Li₃Be¹²⁺ as an irregular cluster: a lower bound from the local energy, built term by term

An electron moves around these fixed nuclei, with positions (x, y, z) in bohr:
  1: charge 4 at (0.12, −0.2, 0.16)
  2: charge 3 at (−0.05, −0.05, −0.38)
  3: charge 3 at (−0.55, 0.18, 0.04)
  4: charge 3 at (0.32, 0.35, −0.03)
E is the ground-state energy. In atomic units, without the constant repulsion between the nuclei, H = −∇²/2 + V, where V is the sum over the nuclei of −(charge)/(distance from the nucleus). Write Δ for ∇².
A variational calculation with many Gaussians gives E ≈ −23.52 (computed). The task is to prove a lower bound without a basis set.

Terms that are alike share a coefficient, and are written as sums:
  Σ is over all the nuclei
  Σ_A is over nucleus 1
  Σ_B is over nucleus 2
  Σ_C is over nucleus 3
  Σ_D is over nucleus 4
  Σ_K is over the pair (1, 2), 0.59 apart
  Σ_L is over the pair (1, 4), 0.62 apart
  Σ_N is over the pair (2, 3), 0.69 apart
  Σ_O is over the pair (1, 3), 0.78 apart
  Σ_P is over the pair (3, 4), 0.89 apart
Inside a sum, a is the electron's distance from the first nucleus and b from the second. So |∇a| = 1 and Δa = 2/a, and c = ∇a·∇b is the cosine of the angle between the directions to the two nuclei. Also r² = x² + y² + z².

The local energy of φ = exp(−S) is
  W = Hφ/φ = V + ΔS/2 − |∇S|²/2.
For any state ψ, integration by parts gives ⟨ψ|H − W|ψ⟩ = ∫|∇ψ − ψ∇φ/φ|²/2 ≥ 0, so E ≥ inf W (Barta's inequality). Here S must be finite inside the region. It may have cusps, but no kink across a surface, which would add a delta function to W. W is concave in the coefficients of S, so optimizing them is a convex problem with one constraint for each configuration, and only a few constraints are active. Adding a multiple of f to S changes W at the rate Δf/2 − ∇S·∇f. It can raise the best bound by at most its coefficient times the sum of these rates, weighted by the active constraints' Lagrange multipliers. Limits are for ε → 0⁺. Where W diverges, the constraint is that its leading coefficient is not negative, and the rates are those of that coefficient. The rates use the printed coefficients. Multipliers and optimized values are only computed. The multipliers add up to 1, apart from those where W diverges, and negligible ones are left out. “Proved” means that W ≥ the bound was verified for all configurations by interval arithmetic on boxes, with 1/r as a coordinate far away, and with each pole bounded through its coefficient. Proved bounds are rounded down, and the gaps and their percentages come from the bounds and E as printed.

Start with S = α Σ_A(a) + β Σ_B(a) + γ Σ_C(a) + δ Σ_D(a), a product of orbitals on all the nuclei. W's poles at the nuclei must not be negative, so α ≥ 4, β ≥ 3, γ ≥ 3 and δ ≥ 3. But far away all the ∇a are parallel, so |∇S|² tends to at least 169, and the best bound is only −169/2. S needs each cusp only near its own nucleus.

Each new term comes from a scan of simple ones, with additive constants sized from the variational calculation. Every candidate in turn is added, with all the coefficients roughly optimized, and one is picked by how close its bound comes to the computed E, with a penalty for a long formula. The other candidates shown are sampled afterwards, favouring those that gain, but leaving out any that beat it or nearly tie. Pairs of the candidates shown are tried too, though some may be skipped. A pair is kept only if it looks clearly better than those tried that include the term picked and have no tiny coefficient. The search also tries dropping a term that it added earlier, or changing any additive constant in it. These tries are reported only when they are adopted.

Round 1. About 480 candidates are tried for a term ηf, including these:
  f = x²y²/(0.3 + r²)³, Δf = 2x²/(0.3 + r²)³ + 2y²/(0.3 + r²)³ − 66x²y²/(0.3 + r²)⁴ + 48r²x²y²/(0.3 + r²)⁵.
  f = Σ_O(ln(0.3 + (a − b)²)), Δf = Σ_O(4(a − b)/(a(0.3 + (a − b)²)) − 4(a − b)/(b(0.3 + (a − b)²)) + 4(1 − c)/(0.3 + (a − b)²) + 8(a − b)²(c − 1)/(0.3 + (a − b)²)²).
  f = ln(Σ_A(exp(−5a)) + 1.5 Σ_B(exp(−5a)) + Σ_C(exp(−5a)) + Σ_D(exp(−5a))).
  f = ln(2 Σ_A(exp(−3a)) + Σ_B(exp(−3a)) + Σ_C(exp(−3a)) + Σ_D(exp(−3a))).
  f = Σ_N(1/(0.3 + ab)), Δf = Σ_N(−2a/(b(0.3 + ab)²) − 2b/(a(0.3 + ab)²) − 2c/(0.3 + ab)² + 2a²/(0.3 + ab)³ + 2b²/(0.3 + ab)³ + 4abc/(0.3 + ab)³).
  f = Σ_K(a/(a + b)), Δf = Σ_K(2/(a(a + b)) − 2(2 + c)/(a + b)² − 2a/(b(a + b)²) + 4a(1 + c)/(a + b)³).
  f = ln(1.5 Σ_A(exp(−8a)) + Σ_B(exp(−8a)) + Σ_C(exp(−8a)) + Σ_D(exp(−8a))).
With all the coefficients optimized again:
  f | best η | bound
  x²y²/(0.3 + r²)³ | no gain (meaning under about 1% of what is left to gain)
  Σ_O(ln(0.3 + (a − b)²)) | −1.1 | −48.3
  ln(Σ_A(exp(−5a)) + 1.5 Σ_B(exp(−5a)) + Σ_C(exp(−5a)) + Σ_D(exp(−5a))) | −0.58 | −25.2
  ln(2 Σ_A(exp(−3a)) + Σ_B(exp(−3a)) + Σ_C(exp(−3a)) + Σ_D(exp(−3a))) | −1.5 | −24.5
  Σ_N(1/(0.3 + ab)) | −0.69 | −53.9
  Σ_K(a/(a + b)) | no gain
  ln(1.5 Σ_A(exp(−8a)) + Σ_B(exp(−8a)) + Σ_C(exp(−8a)) + Σ_D(exp(−8a))) | −0.30 | −27.1
Keep ln(2 Σ_A(exp(−3a)) + Σ_B(exp(−3a)) + Σ_C(exp(−3a)) + Σ_D(exp(−3a))), so that S = α Σ_A(a) + β Σ_B(a) + γ Σ_C(a) + δ Σ_D(a) + η ln(2 Σ_A(exp(−3a)) + Σ_B(exp(−3a)) + Σ_C(exp(−3a)) + Σ_D(exp(−3a))).
With η = −1.5, δ = 0.25, γ = 0.2, β = 0.4 and α = 0.5, E ≥ −24.5 is proved, which leaves a gap of 0.98 to the computed E.
At the optimum, the active constraints are:
  (1) (−0.03, 0.13, −0.09), 0.34 from nucleus 2: multiplier 0.53
  (2) (0.19, −0.3, 0.27), 0.16 from nucleus 1: multiplier 0.35
  (3) (−0.06, −0.09, −0.53), 0.16 from nucleus 2: multiplier 0.12

Round 2. About 460 candidates are tried for a term ζf, including these:
  f = Σ_P((a − b)³), Δf = Σ_P(−6a²/b + 30a + 6b²/a − 30b − 12ac + 12bc).
  f = ln(Σ_A(exp(−5a)) + 0.5 Σ_B(exp(−5a)) + Σ_C(exp(−5a)) + Σ_D(exp(−5a))).
  f = Σ_K(ln(a + b)), Δf = Σ_K(2/(a(a + b)) + 2/(b(a + b)) − 2(1 + c)/(a + b)²).
  f = ln(Σ(1/(0.5 + a))), for which, with m for the sum, ∇m = Σ((−1/(0.5 + a)²)∇a), Δm = Σ(2/(0.5 + a)³ − 2/(a(0.5 + a)²)) and Δf = Δm/m − |∇m|²/m².
With all the coefficients optimized again:
  f | rates at (1), (2), (3) | weighted sum | best ζ | bound
  Σ_P((a − b)³) | 1.3, 0.57, 0.12 | 0.90 | 0.067 | −24.42
  ln(Σ_A(exp(−5a)) + 0.5 Σ_B(exp(−5a)) + Σ_C(exp(−5a)) + Σ_D(exp(−5a))) | 2.0, −0.12, 0.60 | 1.1 | 0.19 | −24.33
  Σ_K(ln(a + b)) | 2.0, −6.1, −5.4 | −1.7 | −0.14 | −24.26
  ln(Σ(1/(0.5 + a))) | −1.0, 2.1, 1.7 | 0.41 | 0.71 | −24.22
Keep ln(Σ(1/(0.5 + a))), so that S = α Σ_A(a) + β Σ_B(a) + γ Σ_C(a) + δ Σ_D(a) + η ln(2 Σ_A(exp(−3a)) + Σ_B(exp(−3a)) + Σ_C(exp(−3a)) + Σ_D(exp(−3a))) + ζ ln(Σ(1/(0.5 + a))).
With ζ = 0.7, η = −1.67, δ = 0.4, γ = 0.26, β = 0.507 and α = 0.481, E ≥ −24.25 is proved, which leaves a gap of 0.73.
At the optimum, the active constraints are:
  (1) (−0.05, 0.14, −0.07), 0.36 from nucleus 2: multiplier 0.53
  (2) (0.19, −0.32, 0.32), 0.21 from nucleus 1: multiplier 0.37
  (3) (0.37, −0.13, −0.29), 0.44 from nucleus 2: multiplier 0.1
  (4) (ε − 0.05, −0.05, −0.38), on nucleus 2: εW → β − 1.86η − 0.864ζ − 3 (to three digits), multiplier 0.55
  (5) (0.12 + ε, −0.2, 0.16), on nucleus 1: εW → α − 2.47η − 0.87ζ − 4 (to three digits), multiplier 0.33

Round 3. About 450 candidates are tried for a term κf, including these:
  f = y/(0.3 + r²)², Δf = 24r²y/(0.3 + r²)⁴ − 20y/(0.3 + r²)³.
  f = ln(Σ(1/(0.2 + a)⁴)), for which, with m for the sum, ∇m = Σ((−4/(0.2 + a)⁵)∇a), Δm = Σ(20/(0.2 + a)⁶ − 8/(a(0.2 + a)⁵)) and Δf = Δm/m − |∇m|²/m².
  f = Σ_L((a − b)⁴), Δf = Σ_L(8(a − b)³/a − 8(a − b)³/b + 24(1 − c)(a − b)²).
  f = ln(Σ_A(exp(−5a)) + 0.2 Σ_B(exp(−5a)) + Σ_C(exp(−5a)) + Σ_D(exp(−5a))).
  f = Σ_K((a − b)⁴), Δf = Σ_K(8(a − b)³/a − 8(a − b)³/b + 24(1 − c)(a − b)²).
  f = ln(Σ_A(exp(−5a)) + 2 Σ_B(exp(−5a)) + Σ_C(exp(−5a)) + Σ_D(exp(−5a))).
With all the coefficients optimized again:
  f | rates at (1), (2), (3), (4), (5) | weighted sum | best κ | bound
  y/(0.3 + r²)² | −48, −1.4, 0.85, 0, 0 | −26 | −0.0052 | −24.13
  ln(Σ(1/(0.2 + a)⁴)) | 12, 23, 18, −20, −20 | −0.93 | −0.012 | −24.21
  Σ_L((a − b)⁴) | 0.0034, −0.77, 0.0066, 0, −0.93 | −0.59 | −0.059 | −24.21
  ln(Σ_A(exp(−5a)) + 0.2 Σ_B(exp(−5a)) + Σ_C(exp(−5a)) + Σ_D(exp(−5a))) | 2.4, 6.5, 12, −3.1, −4.6 | 1.7 | 0.12 | −24.10
  Σ_K((a − b)⁴) | 0.078, −2.3, 0.058, −0.80, −0.80 | −1.5 | −0.14 | −24.13
  ln(Σ_A(exp(−5a)) + 2 Σ_B(exp(−5a)) + Σ_C(exp(−5a)) + Σ_D(exp(−5a))) | 0.69, 7.8, 10, −4.7, −4.3 | 0.25 | no gain
Keep ln(Σ_A(exp(−5a)) + 0.2 Σ_B(exp(−5a)) + Σ_C(exp(−5a)) + Σ_D(exp(−5a))), so that S = α Σ_A(a) + β Σ_B(a) + γ Σ_C(a) + δ Σ_D(a) + η ln(2 Σ_A(exp(−3a)) + Σ_B(exp(−3a)) + Σ_C(exp(−3a)) + Σ_D(exp(−3a))) + ζ ln(Σ(1/(0.5 + a))) + κ ln(Σ_A(exp(−5a)) + 0.2 Σ_B(exp(−5a)) + Σ_C(exp(−5a)) + Σ_D(exp(−5a))).
With κ = 0.12, ζ = 0.7, η = −1.93, δ = 0.4, γ = 0.24, β = 0.39 and α = 0.4, E ≥ −24.12 is proved, which leaves a gap of 0.60.
At the optimum, the active constraints are:
  (1) (0.02, 0.19, −0.09), 0.35 from nucleus 4: multiplier 0.51
  (2) (0.13, −0.37, 0.26), 0.20 from nucleus 1: multiplier 0.29
  (3) (−0.1, −0.47, 0), 0.38 from nucleus 1: multiplier 0.14
  (4) (0.39, 0.07, −0.25), 0.36 from nucleus 4: multiplier 0.06
  (5) (0.12 + ε, −0.2, 0.16), on nucleus 1: εW → α − 2.47η − 0.87ζ − 4.64κ − 4 (to three digits), multiplier 0.5
  (6) (ε − 0.05, −0.05, −0.38), on nucleus 2: εW → β − 1.86η − 0.864ζ − 3.09κ − 3 (to three digits), multiplier 0.32

Round 4. About 450 candidates are tried for a term νf, including these:
  f = Σ_O(ln(a² + b²)), Δf = Σ_O(12/(a² + b²) − 4a²/(a² + b²)² − 4b²/(a² + b²)² − 8abc/(a² + b²)²).
  f = Σ_P(ln(0.3 + (a − b)²)), Δf = Σ_P(4(a − b)/(a(0.3 + (a − b)²)) − 4(a − b)/(b(0.3 + (a − b)²)) + 4(1 − c)/(0.3 + (a − b)²) + 8(a − b)²(c − 1)/(0.3 + (a − b)²)²).
  f = Σ_K(ln(a + b)).
  f = ln(Σ_A(exp(−4a)) + Σ_B(exp(−4a)) + Σ_C(exp(−4a)) + 0.5 Σ_D(exp(−4a))).
With all the coefficients optimized again:
  f | rates at (1), (2), (3), (4), (5), (6) | weighted sum | best ν | bound
  Σ_O(ln(a² + b²)) | 4.9, −7.1, −5.1, −6.4, 0, 0 | −0.66 | −0.021 | −24.09
  Σ_P(ln(0.3 + (a − b)²)) | 5.6, 3.9, 0.92, −6.6, 0, 0 | 3.7 | 0.0055 | −24.08
  Σ_K(ln(a + b)) | 0.59, −6.4, −4.8, −3.1, 1.7, 1.7 | −1.0 | −0.11 | −24.00
  ln(Σ_A(exp(−4a)) + Σ_B(exp(−4a)) + Σ_C(exp(−4a)) + 0.5 Σ_D(exp(−4a))) | 0.22, 4.8, 9.9, 6.3, −3.4, −3.3 | 0.51 | 0.25 | −24.02
Keep Σ_K(ln(a + b)), so that S = α Σ_A(a) + β Σ_B(a) + γ Σ_C(a) + δ Σ_D(a) + η ln(2 Σ_A(exp(−3a)) + Σ_B(exp(−3a)) + Σ_C(exp(−3a)) + Σ_D(exp(−3a))) + ζ ln(Σ(1/(0.5 + a))) + κ ln(Σ_A(exp(−5a)) + 0.2 Σ_B(exp(−5a)) + Σ_C(exp(−5a)) + Σ_D(exp(−5a))) + ν Σ_K(ln(a + b)).
With ν = −0.11, κ = 0.14, ζ = 0.4, η = −1.9, δ = 0.37, γ = 0.19, β = 0.456 and α = 0.49, E ≥ −24.03 is proved, which leaves a gap of 0.51.
At the optimum, the active constraints with the largest multipliers, apart from those where W diverges, are:
  (1) (0.03, 0.19, −0.1), 0.34 from nucleus 4: multiplier 0.4
  (2) (0.09, −0.38, 0.3), 0.23 from nucleus 1: multiplier 0.34
  (3) (−0.04, −0.05, −0.09), 0.29 from nucleus 2: multiplier 0.14
  (4) (0.42, 0.14, −0.27), 0.33 from nucleus 4: multiplier 0.05

Round 5. About 440 candidates are tried for a term τf, including these:
  f = ln(Σ_A(exp(−8a)) + Σ_B(exp(−8a)) + Σ_C(exp(−8a)) + 30 Σ_D(exp(−8a))).
  f = Σ_O(1/(a + b)), Δf = Σ_O(−2/(a(a + b)²) − 2/(b(a + b)²) + 4(1 + c)/(a + b)³).
  f = ln(2 Σ_A(exp(−8a)) + Σ_B(exp(−8a)) + Σ_C(exp(−8a)) + Σ_D(exp(−8a))).
  f = ln(Σ_A(exp(−8a)) + Σ_B(exp(−8a)) + Σ_C(exp(−8a)) + 0.2 Σ_D(exp(−8a))).
With all the coefficients optimized again:
  f | best τ | bound
  ln(Σ_A(exp(−8a)) + Σ_B(exp(−8a)) + Σ_C(exp(−8a)) + 30 Σ_D(exp(−8a))) | −0.013 | −23.96
  Σ_O(1/(a + b)) | no gain
  ln(2 Σ_A(exp(−8a)) + Σ_B(exp(−8a)) + Σ_C(exp(−8a)) + Σ_D(exp(−8a))) | 0.023 | −23.95
  ln(Σ_A(exp(−8a)) + Σ_B(exp(−8a)) + Σ_C(exp(−8a)) + 0.2 Σ_D(exp(−8a))) | 0.015 | −23.97
Keep ln(2 Σ_A(exp(−8a)) + Σ_B(exp(−8a)) + Σ_C(exp(−8a)) + Σ_D(exp(−8a))), so that S = α Σ_A(a) + β Σ_B(a) + γ Σ_C(a) + δ Σ_D(a) + η ln(2 Σ_A(exp(−3a)) + Σ_B(exp(−3a)) + Σ_C(exp(−3a)) + Σ_D(exp(−3a))) + ζ ln(Σ(1/(0.5 + a))) + κ ln(Σ_A(exp(−5a)) + 0.2 Σ_B(exp(−5a)) + Σ_C(exp(−5a)) + Σ_D(exp(−5a))) + ν Σ_K(ln(a + b)) + τ ln(2 Σ_A(exp(−8a)) + Σ_B(exp(−8a)) + Σ_C(exp(−8a)) + Σ_D(exp(−8a))).
With τ = 0.023, ν = −0.07, κ = 0.1, ζ = 0.5, η = −1.95, δ = 0.34, γ = 0.2, β = 0.415 and α = 0.38, E ≥ −23.96 is proved, which leaves a gap of 0.44.
At the optimum, the active constraints are:
  (1) (−0.04, 0.07, −0.11), 0.30 from nucleus 2: multiplier 0.34
  (2) (0.176, 0.412, 0.204), 0.28 from nucleus 4: multiplier 0.27
  (3) (0.45, 0.16, −0.2), 0.29 from nucleus 4: multiplier 0.15
  (4) (−0.137, −0.22, −0.406), 0.19 from nucleus 2: multiplier 0.13
  (5) (0.11, −0.36, 0.26), 0.19 from nucleus 1: multiplier 0.11
  (6) (0.12 + ε, −0.2, 0.16), on nucleus 1: εW → α − 2.47η − 0.87ζ − 4.64κ + 1.71ν − 7.93τ − 4 (to three digits), multiplier 0.69

Round 6. About 430 candidates are tried for a term ξf, including these:
  f = ln(Σ(1/(0.2 + a)²)), for which, with m for the sum, ∇m = Σ((−2/(0.2 + a)³)∇a), Δm = Σ(6/(0.2 + a)⁴ − 4/(a(0.2 + a)³)) and Δf = Δm/m − |∇m|²/m².
  f = Σ_C(√(0.1 + a²)), Δf = Σ_C(3/√(0.1 + a²) − a²/((0.1 + a²)√(0.1 + a²))).
  f = Σ_L((a − b)³), Δf = Σ_L(−6a²/b + 30a + 6b²/a − 30b − 12ac + 12bc).
  f = ln(Σ_A(exp(−3a)) + Σ_B(exp(−3a)) + 1.5 Σ_C(exp(−3a)) + Σ_D(exp(−3a))).
  f = ln(Σ_A(exp(−3a)) + Σ_B(exp(−3a)) + 0.2 Σ_C(exp(−3a)) + Σ_D(exp(−3a))).
With all the coefficients optimized again:
  f | rates at (1), (2), (3), (4), (5), (6) | weighted sum | best ξ | bound
  ln(Σ(1/(0.2 + a)²)) | 0.11, 6.0, 5.7, 5.1, 9.3, −8.6 | −1.7 | −0.028 | −23.91
  Σ_C(√(0.1 + a²)) | 2.7, −0.13, −2.9, −0.78, −2.3, 0 | 0.094 | 0.31 | −23.94
  Σ_L((a − b)³) | −0.30, 0.77, 0.75, −0.20, 4.0, 1.1 | 1.4 | 0.048 | −23.90
  ln(Σ_A(exp(−3a)) + Σ_B(exp(−3a)) + 1.5 Σ_C(exp(−3a)) + Σ_D(exp(−3a))) | −2.77, 3.69, 3.33, 1.92, 4.46, −2.03 | −0.11 | no gain
  ln(Σ_A(exp(−3a)) + Σ_B(exp(−3a)) + 0.2 Σ_C(exp(−3a)) + Σ_D(exp(−3a))) | −2.9, 3.2, 2.8, 1.0, 3.8, −2.2 | −0.67 | −0.28 | −23.85
Keep ln(Σ_A(exp(−3a)) + Σ_B(exp(−3a)) + 0.2 Σ_C(exp(−3a)) + Σ_D(exp(−3a))), so that S = α Σ_A(a) + β Σ_B(a) + γ Σ_C(a) + δ Σ_D(a) + η ln(2 Σ_A(exp(−3a)) + Σ_B(exp(−3a)) + Σ_C(exp(−3a)) + Σ_D(exp(−3a))) + ζ ln(Σ(1/(0.5 + a))) + κ ln(Σ_A(exp(−5a)) + 0.2 Σ_B(exp(−5a)) + Σ_C(exp(−5a)) + Σ_D(exp(−5a))) + ν Σ_K(ln(a + b)) + τ ln(2 Σ_A(exp(−8a)) + Σ_B(exp(−8a)) + Σ_C(exp(−8a)) + Σ_D(exp(−8a))) + ξ ln(Σ_A(exp(−3a)) + Σ_B(exp(−3a)) + 0.2 Σ_C(exp(−3a)) + Σ_D(exp(−3a))).
With ξ = −0.28, τ = 0.03, ν = −0.09, κ = 0.09, ζ = 0.45, η = −1.634, δ = 0.26, γ = 0.215, β = 0.39 and α = 0.54, E ≥ −23.87 is proved, which leaves a gap of 0.35.

In all, S = 0.54 Σ_A(a) + 0.39 Σ_B(a) + 0.215 Σ_C(a) + 0.26 Σ_D(a) − 1.634 ln(2 Σ_A(exp(−3a)) + Σ_B(exp(−3a)) + Σ_C(exp(−3a)) + Σ_D(exp(−3a))) + 0.45 ln(Σ(1/(0.5 + a))) + 0.09 ln(Σ_A(exp(−5a)) + 0.2 Σ_B(exp(−5a)) + Σ_C(exp(−5a)) + Σ_D(exp(−5a))) − 0.09 Σ_K(ln(a + b)) + 0.03 ln(2 Σ_A(exp(−8a)) + Σ_B(exp(−8a)) + Σ_C(exp(−8a)) + Σ_D(exp(−8a))) − 0.28 ln(Σ_A(exp(−3a)) + Σ_B(exp(−3a)) + 0.2 Σ_C(exp(−3a)) + Σ_D(exp(−3a)))
gives E ≥ −23.87. The gap is 1.5% of the binding energy, −E.